Kambe's coupling scheme for a Heisenberg magnet on a graph of six sites and 13 bonds

Site i has spin sᵢ and spin vector Sᵢ (ħ = 1). Find the lowest eigenvalue E₀, and the fields h at which the magnetization jumps when −hΣᵢ Sᵢᶻ is added, for
  (a) H = −S₁·S₂ + 2S₁·S₄ + 2S₁·S₅ + 2S₁·S₆ + 2S₂·S₄ + 2S₂·S₅ + 2S₂·S₆ + 2S₃·S₄ + 2S₃·S₅ + 2S₃·S₆ + 2S₄·S₅ + 4S₄·S₆ + 4S₅·S₆, with spin 1/2 on sites 1, 2, 4, 5 and 6; 3/2 on site 3
  (b) H = 5S₁·S₂ + S₁·S₄ + S₁·S₅ + S₁·S₆ + S₂·S₄ + S₂·S₅ + S₂·S₆ + S₃·S₄ + S₃·S₅ + S₃·S₆ + 3S₄·S₅ + S₄·S₆ + S₅·S₆, with all spins 1/2
  (c) H = 5S₁·S₂ + 3S₁·S₄ + 3S₁·S₅ + 3S₁·S₆ + 3S₂·S₄ + 3S₂·S₅ + 3S₂·S₆ + 3S₃·S₄ + 3S₃·S₅ + 3S₃·S₆ − S₄·S₅ + 2S₄·S₆ + 2S₅·S₆, with spin 1/2 on sites 1 and 2; 1 on sites 3, 4, 5 and 6
  (d) H = 2S₁·S₂ + 3S₁·S₄ + 3S₁·S₅ + 3S₁·S₆ + 3S₂·S₄ + 3S₂·S₅ + 3S₂·S₆ + 3S₃·S₄ + 3S₃·S₅ + 3S₃·S₆ + 2S₄·S₅ − S₄·S₆ − S₅·S₆, with spin 3/2 on sites 1, 2, 4, 5 and 6; 1/2 on site 3

(a) Let A = S₁ + S₂, B = A + S₃, C = S₄ + S₅, D = C + S₆, S = B + D. Then
  H = −S₁·S₂ + 2S₄·S₅ + 4C·S₆ + 2B·D = −(1/2)A² − B² − C² + D² + S² − 9/4.
These squares commute, a group of spin p has the square p(p + 1), and only the triangle rule ties their spins. For each spin of each group, keep the least sum of the terms within it, with the spins of its two parts that reach it:
  For A, spin 0 gives 0; 1 gives −1
  For B, spin 1/2 from (1, 3/2) gives −1 − 3/4 = −7/4; 3/2 from (1, 3/2) gives −1 − 15/4 = −19/4; 5/2 from (1, 3/2) gives −1 − 35/4 = −39/4
  For C, spin 0 gives 0; 1 gives −2
  For D, spin 1/2 from (1, 1/2) gives −2 + 3/4 = −5/4; 3/2 from (1, 1/2) gives −2 + 15/4 = 7/4
  For S, spin 0 from (1/2, 1/2) gives −7/4 − 5/4 = −3; 1 from (5/2, 3/2) gives −39/4 + 7/4 + 2 = −6; 2 from (5/2, 1/2) gives −39/4 − 5/4 + 6 = −5; 3 from (5/2, 1/2) gives −39/4 − 5/4 + 12 = 1; 4 from (5/2, 3/2) gives −39/4 + 7/4 + 20 = 12

So E₀ = −6 − 9/4 = −33/4, at total spin 1. Minimizing each square separately would give −53/4, 61% too low. The slopes of the lower convex hull of the last line are the fields: the magnetization jumps to 2 at h = 1, to 3 at h = 6 and to 4 at h = 11.

(b) With the same groups,
  H = 5S₁·S₂ + 3S₄·S₅ + C·S₆ + B·D = (5/2)A² − (1/2)B² + C² + (1/2)S² − 51/8.
The least partial sums are
  For A, spin 0 gives 0; 1 gives 5
  For B, spin 1/2 from (0, 1/2) gives −3/8; 3/2 from (1, 1/2) gives 5 − 15/8 = 25/8
  For C, spin 0 gives 0; 1 gives 2
  For D, spin 1/2 from (0, 1/2) gives 0; 3/2 from (1, 1/2) gives 2
  For S, spin 0 from (1/2, 1/2) gives −3/8; 1 from (1/2, 1/2) gives −3/8 + 1 = 5/8; 2 from (1/2, 3/2) gives −3/8 + 2 + 3 = 37/8; 3 from (3/2, 3/2) gives 25/8 + 2 + 6 = 89/8

So E₀ = −3/8 − 51/8 = −27/4, at total spin 0. Minimizing each square separately would give −33/4, 22% too low. The magnetization jumps to 1 at h = 1, to 2 at h = 4 and to 3 at h = 13/2.

(c) With the same groups,
  H = 5S₁·S₂ − S₄·S₅ + 2C·S₆ + 3B·D = (5/2)A² − (3/2)B² − (3/2)C² − (1/2)D² + (3/2)S² − 15/4.
The least partial sums are
  For A, spin 0 gives 0; 1 gives 5
  For B, spin 0 from (1, 1) gives 5; 1 from (0, 1) gives −3; 2 from (1, 1) gives 5 − 9 = −4
  For C, spin 0 gives 0; 1 gives −3; 2 gives −9
  For D, spin 0 from (1, 1) gives −3; 1 from (2, 1) gives −9 − 1 = −10; 2 from (2, 1) gives −9 − 3 = −12; 3 from (2, 1) gives −9 − 6 = −15
  For S, spin 0 from (2, 2) gives −4 − 12 = −16; 1 from (2, 3) gives −4 − 15 + 3 = −16; 2 from (2, 3) gives −4 − 15 + 9 = −10; 3 from (2, 3) gives −4 − 15 + 18 = −1; 4 from (2, 3) gives −4 − 15 + 30 = 11; 5 from (2, 3) gives −4 − 15 + 45 = 26

So E₀ = −16 − 15/4 = −79/4, at total spin 0 or 1. Minimizing each square separately would give −111/4, 41% too low. The magnetization jumps to 2 at h = 6, to 3 at h = 9, to 4 at h = 12 and to 5 at h = 15.

(d) With the same groups,
  H = 2S₁·S₂ + 2S₄·S₅ − C·S₆ + 3B·D = A² − (3/2)B² + (3/2)C² − 2D² + (3/2)S² − 105/8.
The least partial sums are
  For A, spin 0 gives 0; 1 gives 2; 2 gives 6; 3 gives 12
  For B, spin 1/2 from (0, 1/2) gives −9/8; 3/2 from (1, 1/2) gives 2 − 45/8 = −29/8; 5/2 from (2, 1/2) gives 6 − 105/8 = −57/8; 7/2 from (3, 1/2) gives 12 − 189/8 = −93/8
  For C, spin 0 gives 0; 1 gives 3; 2 gives 9; 3 gives 18
  For D, spin 1/2 from (1, 3/2) gives 3 − 3/2 = 3/2; 3/2 from (0, 3/2) gives −15/2; 5/2 from (1, 3/2) gives 3 − 35/2 = −29/2; 7/2 from (2, 3/2) gives 9 − 63/2 = −45/2; 9/2 from (3, 3/2) gives 18 − 99/2 = −63/2
  For S, spin 0 from (7/2, 7/2) gives −93/8 − 45/2 = −273/8; 1 from (7/2, 9/2) gives −93/8 − 63/2 + 3 = −321/8; 2 from (7/2, 9/2) gives −93/8 − 63/2 + 9 = −273/8; 3 from (7/2, 9/2) gives −93/8 − 63/2 + 18 = −201/8; 4 from (7/2, 9/2) gives −93/8 − 63/2 + 30 = −105/8; 5 from (7/2, 9/2) gives −93/8 − 63/2 + 45 = 15/8; 6 from (7/2, 9/2) gives −93/8 − 63/2 + 63 = 159/8; 7 from (7/2, 9/2) gives −93/8 − 63/2 + 84 = 327/8; 8 from (7/2, 9/2) gives −93/8 − 63/2 + 108 = 519/8

So E₀ = −321/8 − 105/8 = −213/4, at total spin 1. Minimizing each square separately would give −345/4, 62% too low. The magnetization jumps to 2 at h = 6, to 3 at h = 9, to 4 at h = 12, to 5 at h = 15, to 6 at h = 18, to 7 at h = 21 and to 8 at h = 24.